Intermediate Hamiltonians for a Coulomb potential with core polarization

In the continuum in three dimensions, H = −½∇² + V(r) in atomic units, with V(r) = −1/r − 0.5/(r² + 1)². Bound the lowest level E with ℓ = 2, by splitting off a solvable Coulomb Hamiltonian H₀ and projecting the rest on N functions. Errors, in brackets, are relative to the binding energy.

Bounds are rounded outwards (lower ones down, upper ones up), and the Sturmians' κ and Z in the safe direction. Errors come from the printed numbers.

Write H = H₀ + W with W > 0. By Cauchy–Schwarz, W ≥ Σ|i⟩(B⁻¹)ᵢⱼ⟨j| for any N functions, where Bᵢⱼ = ⟨i|1/W|j⟩. Bazley takes H₀'s lowest eigenstates, so the levels are bounded below by those of an N×N matrix, but capped at the first level of H₀ that is left out. Ritz's upper bound uses ⟨i|W|j⟩ in place of B⁻¹. Integrals and eigenvalues are enclosed in interval arithmetic, and errors are measured from the middle of a validated node count's interval. The tables give that matrix's lowest eigenvalue, the cap, and the resulting bounds.

For ℓ = 2, −0.055783216 < E < −0.055783215, and the next level is between −0.031354 and −0.031353. The base potential −1.2/r leaves W = 0.2/r − 0.5/(1 + r²)². H₀'s levels begin −0.08, −0.045 and −0.0288, and its first two reduced radial functions are r³e^(−2r/5) and (1 − r/10)r³e^(−3r/10). In the first, ⟨1/W⟩ ≈ 44.0007, whose inverse 0.0227269 replaces ⟨W⟩ ≈ 0.0262328. For N = 2, with normalized functions, B ≈ [[44.00068, −13.99212], [−13.99212, 87.60547]] and B⁻¹ ≈ [[0.0239430, 0.00382411], [0.00382411, 0.0120256]].
N | matrix's lowest | cap | lower | Ritz | lower, next level
1 | −0.05727 | −0.045 | −0.0573 (2.7%) | −0.0537 (3.7%) | −0.0450 (44%)
2 | −0.056674 | −0.0288 | −0.05668 (1.6%) | −0.05534 (0.79%) | −0.0324 (3.3%)
3 | −0.056502 | −0.02 | −0.05651 (1.3%) | −0.05550 (0.51%) | −0.03206 (2.3%)
4 | −0.056425 | −18/1225 | −0.05643 (1.2%) | −0.05556 (0.40%) | −0.03195 (1.9%)
6 | −0.056357 | −2/225 | −0.05636 (1.0%) | −0.05560 (0.33%) | −0.03186 (1.6%)

The deeper base −3/r, tuned for N = 6, has the levels −0.5, −9/32 and −0.18. In its lowest state, ⟨1/W⟩ ≈ 1.761235, whose inverse 0.567783 replaces ⟨W⟩ ≈ 0.657510. For N = 2, with normalized functions, B ≈ [[1.761235, −0.5599704], [−0.5599704, 3.504732]] and B⁻¹ ≈ [[0.598170, 0.0955729], [0.0955729, 0.300599]].
N | matrix's lowest | cap | lower | Ritz | lower, next level
1 | 0.0678 | −9/32 | −0.282 (406%) | 0.158 (383%) | −0.282 (799%)
2 | −0.04462 | −0.18 | −0.180 (223%) | −0.0389 (30%) | −0.180 (474%)
3 | −0.055286 | −1/8 | −0.1250 (124%) | −0.05487 (1.6%) | −0.1250 (299%)
4 | −0.05578641 | −9/98 | −0.0919 (65%) | −0.055770 (0.024%) | −0.0919 (193%)
6 | −0.05578902 | −1/18 | −0.0557891 (0.011%) | −0.0557759 (0.013%) | −0.0556 (77%)
The cap sets the lower bound on E at N = 1, 2, 3 and 4.

Bound Coulomb states are not complete, but the Sturmians Sₙ, which are r³ e^(−κr) times Laguerre polynomials orthonormal in the weight 1/r, are. With a base −Z/r, they make H₀ + ½κ² diagonal, with entries κ(n + 3) − Z for n = 0, 1, …. Projecting W on Sₙ/r then proves E ≥ −½κ² if that diagonal plus B⁻¹ is positive, and no omitted entry is negative. Any Z ≥ 1.2 keeps W positive, and Z is taken about as large as the omitted entries allow. The Ritz column uses its own κ, at which −½κ² is its result. For N = 1, κ = 0.334032 and Z = 1.33 give the entries −0.327904 and 0.006128, and B⁻¹ ≈ 0.3279049 lifts the first to 9.0×10⁻⁷. For N = 2, κ = 0.3340197 and Z = 1.67 give the entries −0.6679409, −0.3339212 and 0.0000985. Then B ≈ [[1.49712084, 0.00510132944], [0.00510132944, 1.50044869]], and the sum [[0.00001559, −0.002271], [−0.002271, 0.3326]] has determinant 2.8×10⁻⁸.
N | κ | Z | lower | Sturmian Ritz | time
1 | 0.334032 | 1.33 | −0.0557887 (0.0098%) | −0.0557796 (0.0065%) | 0.1 s
2 | 0.3340197 | 1.67 | −0.0557846 (0.0025%) | −0.0557814 (0.0033%) | 0.3 s
3 | 0.3340172 | 2 | −0.05578375 (0.00096%) | −0.0557821 (0.0020%) | 0.4 s
From below, one Sturmian beats the best result with six bound states.